Bounds on the spin states of a dimer of e_g ions with five electrons

The cluster has four orbitals and five electrons, with model parameters in eV:
- ion A: orbitals z² and x²−y² at ε = 0; U = 5, J = 0.8
- ion B: orbitals z² and x²−y² at ε = −0.5; U = 5, J = 0.8
Each atom has Σ εᵢnᵢ + U Σ nᵢ↑nᵢ↓, plus Kanamori's (U − 5J/2)nᵢnⱼ − 2J Sᵢ·Sⱼ + J(c†ᵢ↑c†ᵢ↓cⱼ↓cⱼ↑ + h.c.) for each pair of its orbitals. The hopping −t Σσ (c†ᵢσ cⱼσ + h.c.) has t = 0.8 for A(z²)–B(z²); t = 0.2 for A(x²−y²)–B(x²−y²).

E(S) is this finite model's lowest energy with total spin S, measured from 12.1 eV, the rounded minimum without hopping. Which spin is lowest, and how much of the Hilbert space does a proof need?

Bounds are rounded outwards (lower ones down, upper ones up). Unless stated otherwise, differences and percentages come from the printed numbers, and those marked ≤ are rounded up.

Write n(s) for an atom with n electrons and spin s. The atomic multiplets used below are
- A: 1(1/2) at 0; 2(1) at 2.6; 2(0) at 4.2 and 5.8; 3(1/2) at 11; 4(0) at 22
- B: 1(1/2) at −0.5; 2(1) at 1.6; 2(0) at 3.2 and 4.8; 3(1/2) at 9.5; 4(0) at 20

Sort the states of spin S into classes by the multiplet on each atom. If a state's parts have lengths xₖ, then ⟨H⟩ ≥ Σ fₖxₖ² − 2Σ τₖₗxₖxₗ, where fₖ is class k's atomic energy and τₖₗ, for l < k, is the norm of the hopping between two classes. So this comparison matrix's lowest eigenvalue bounds E(S) from below. H also conserves the parity of the electron count in each of {A(z²), B(z²)} and {A(x²−y²), B(x²−y²)}, so each parity sector can have its own matrix, and E(S) is at least the least of their bounds. Numerically a lowest state lies in (even, odd) for S = 1/2 and (odd, even) for S = 3/2. There the matrix has eight classes for S = 1/2 and two classes for S = 3/2.

class | A B | f | τ to earlier rows, S = 1/2 | τ to earlier rows, S = 3/2 | x² at the bound, S = 3/2 | true weight
1 | 2(1) 3(1/2) | 0 | – | – | 0.649 | 0.649
2 | 3(1/2) 2(1) | 0.5 | 0.100 to 1 | 0.800 to 1 | 0.351 | 0.351
3 | 2(0) 3(1/2) | 1.6 | 0.714 to 2 | no such state | – | –
4 | 3(1/2) 2(0) | 2.1 | 0.714 to 1, 0.500 to 3 | no such state | – | –
5 | 2(0) 3(1/2) | 3.2 | 0.693 to 2, 0.412 to 4 | no such state | – | –
6 | 3(1/2) 2(0) | 3.7 | 0.693 to 1, 0.412 to 3, 0.100 to 5 | no such state | – | –
7 | 1(1/2) 4(0) | 7.9 | 0.980 to 1, 0.583 to 3, 0.141 to 5 | no such state | – | –
8 | 4(0) 1(1/2) | 9.4 | 0.980 to 2, 0.583 to 4, 0.141 to 6 | no such state | – | –

With their entries unrounded, the matrices' lowest eigenvalues are at least −0.5720 and −0.5882. Next, keep all states below a cut in f. Alone they give an upper bound. Keeping their coupling to the rest, whose own block is replaced by floors from its comparison matrix, gives a lower bound. For S = 3/2 the cuts keep 4, 4 and 4 of 4 states. The last row is a verified diagonalization, and the others took 0.06 s in all.

method | E(1/2) | E(3/2)
classes by charge alone | ≥ −1.149 | ≥ −0.589
classes by multiplet | ≥ −0.811 | ≥ −0.589
classes by multiplet and parity | ≥ −0.572 | ≥ −0.589
cut at 1 eV | [−0.572, −0.221] | [−0.589, −0.588]
cut at 3 eV | [−0.507, −0.411] | [−0.589, −0.588]
cut at 6 eV | [−0.501, −0.422] | [−0.589, −0.588]
all states | [−0.5010, −0.5009] | [−0.5882, −0.5881]

For S = 3/2 the multiplet bound in the sector shown is tight to 10⁻⁶ eV before rounding. The ground state is a quartet, and the doublet is 87.1 to 87.3 meV higher. Given its upper bound, the rows down to classes by multiplet and parity already exclude the other spin shown.

With every hopping scaled, the bound by multiplet and parity and a numerical eigenvector give these brackets.

factor | E(1/2) | E(3/2) | width/|E(3/2)|
0.25 | [−0.03611, −0.03515] | [−0.07016, −0.07015] | ≤0.02%
0.5 | [−0.144, −0.130] | [−0.22170, −0.22169] | ≤0.01%
1.5 | [−1.260, −1.063] | [−0.97577, −0.97576] | ≤0.01%
2 | [−2.066, −1.738] | [−1.36942, −1.36941] | ≤0.01%